Casimir inequalities for a spin-½ Heisenberg strip with four sites, one triangle, one square and one pendant spin per cell

Each cell n ∈ ℤ has spins aₙ, bₙ, cₙ and dₙ of length ½ (ħ = 1), and

H = Σₙ [aₙ·bₙ + aₙ·cₙ + cₙ·aₙ₊₁ + aₙ·dₙ + dₙ·aₙ₊₁ + cₙ·cₙ₊₁].

Bound the ground-state energy per cell, e, in exact rationals by adding angular momenta.

Bounds and percentage ranges are rounded outwards (lower ends down, upper ends up), but a fraction's decimal after ≈ is rounded to the nearest. The gap and percentages come from the printed bounds.

Averaged over n, let x = ⟨aₙ·bₙ⟩, y = ⟨aₙ·cₙ + cₙ·aₙ₊₁⟩/2, z = ⟨aₙ·dₙ + dₙ·aₙ₊₁⟩/2 and u = ⟨cₙ·cₙ₊₁⟩, so that e = x + 2y + 2z + u. A block here is two groups of spins, with one coupling inside each and one between them. The pairs in a group of total length A add up to [A(A + 1) − Σs(s + 1)]/2, and groups of lengths A ≥ B have a scalar product in [−B(A + 1), AB]. A block's lowest level, averaged over its images under the lattice's symmetries, is a linear inequality on the means, and a linear program combines these.

Single bonds give x ≥ −3/4, y ≥ −3/4, z ≥ −3/4 and u ≥ −3/4, so e ≥ −3/4 − 3/2 − 3/2 − 3/4 = −9/2 = −4.5.

Blocks of three spins:
- a₂·(d₁ + b₂) ≥ −½×(1 + 1), so x + z ≥ −1 (the last optimum had −3/2).
- (c₁ + a₂ + c₂)² ≥ 3/4 (spin ½ or more) puts its three pairs' sum at or above (3/4 − 3×3/4)/2, so 2y + u ≥ −3/4 (was −9/4).
- d₁·(a₁ + a₂) ≥ −½×(1 + 1), so z ≥ −1/2 (was −3/4).
Then e = (x + z) + (2y + u) + z ≥ −1 − 3/4 − 1/2 = −9/4 = −2.25. An optimal point is x = −1/2, y = −1/8, z = −1/2, u = −1/2.

Blocks of four spins:
- a₂·(d₁ + b₂ + d₂) ≥ −½×(3/2 + 1), so x + 2z ≥ −5/4 (was −3/2).
Then e = (x + 2z) + (2y + u) ≥ −5/4 − 3/4 = −2. An optimal point is x = −3/4, y = −1/8, z = −1/4, u = −1/2. Such blocks of five or six gain nothing in x, y, z and u alone.

All two-group blocks of up to six among nine consecutive spins (ordered a₁, b₁, c₁, d₁, a₂, …), with 22 unknowns, give e ≥ −15/8 = −1.875 from 6 inequalities, a separate certificate that is not printed.

From above, take products of blocks in which two groups at full length are coupled to their least total spin. The projection theorem gives the moments, and a bond between blocks has their product. Periods of 1 and 2 cells were searched.
- Single spins, repeated every cell: point a₁ up and b₁, c₁, d₁ down. Then x = −1/4, y = −1/4, z = −1/4 and u = 1/4, so e ≤ −1.
- Pairs, repeated every two cells: couple c₁ with c₂ to a singlet, so that ⟨c₁·c₂⟩ = −3/4; likewise a₂ with b₂; point a₁ up and b₁, d₁, d₂ down. Then x = (−1/4 − 3/4)/2 = −1/2, y = 0, z = (2×0 − 2×1/4)/4 = −1/8 and u = (−3/4 + 0)/2 = −3/8, so e ≤ −9/8 = −1.125.
- Up to five spins, repeated every two cells: couple c₁ with c₂ to a singlet, so that ⟨c₁·c₂⟩ = −3/4; couple d₁ + b₂ (spin 1) with a₂ to total spin ½, pointing up, so that, for example, ⟨d₁·a₂⟩ = −1/2, ⟨dᶻ₁⟩ = 1/3 and ⟨aᶻ₂⟩ = −1/6; likewise d₂ + b₃ with a₃, pointing up. Then x = −1/2, y = 0, z = (−2×1/2 − 2×1/18)/4 = −5/18 and u = (−3/4 + 0)/2 = −3/8, so e ≤ −103/72 ≈ −1.4306.

Numerically, weighted clusters of 13 spins certify e ≥ −1.777 (1 s for the best cluster tried), and a matrix-product state of bond dimension 32 certifies e ≤ −1.721 (1 s). The gap between the rational bounds −15/8 (from all two-group blocks) and −103/72 is 0.444, about 26% of |e| ≈ 1.721. By the numerical bounds, the rational lower bound's own error is 22 to 35% of that gap.

The matrix-product state has x = −0.459, y = −0.088, z = −0.351 and u = −0.384 (uncertified). Its excess over −2 is the sum of each inequality's slack times its multiplier:

inequality | slack | multiplier | product
x + 2z ≥ −5/4 | 0.089 | 1 | 0.089
2y + u ≥ −3/4 | 0.190 | 1 | 0.190

These products, from the rounded means, add up to 0.279.

With coupling J on the u bonds, e = x + 2y + 2z + Ju. Keep to coupled pairs. Other blocks then matter too:
- a₂·(d₁ + b₂ + c₂ + d₂) ≥ −½×(2 + 1), so x + y + 2z ≥ −3/2.
- a₂·(c₁ + d₁ + b₂ + c₂ + d₂) ≥ −½×(5/2 + 1), so x + 2y + 2z ≥ −7/4.
- c₂·(c₁ + c₃) ≥ −½×(1 + 1), so u ≥ −1/2.

J | optimal x, y, z, u | e ≥
0 to 1 | −3/4, −1/4, −1/4, −1/4 | −7/4 − (1/4)J
1 to 4 | −3/4, −1/8, −1/4, −1/2 | −3/2 − (1/2)J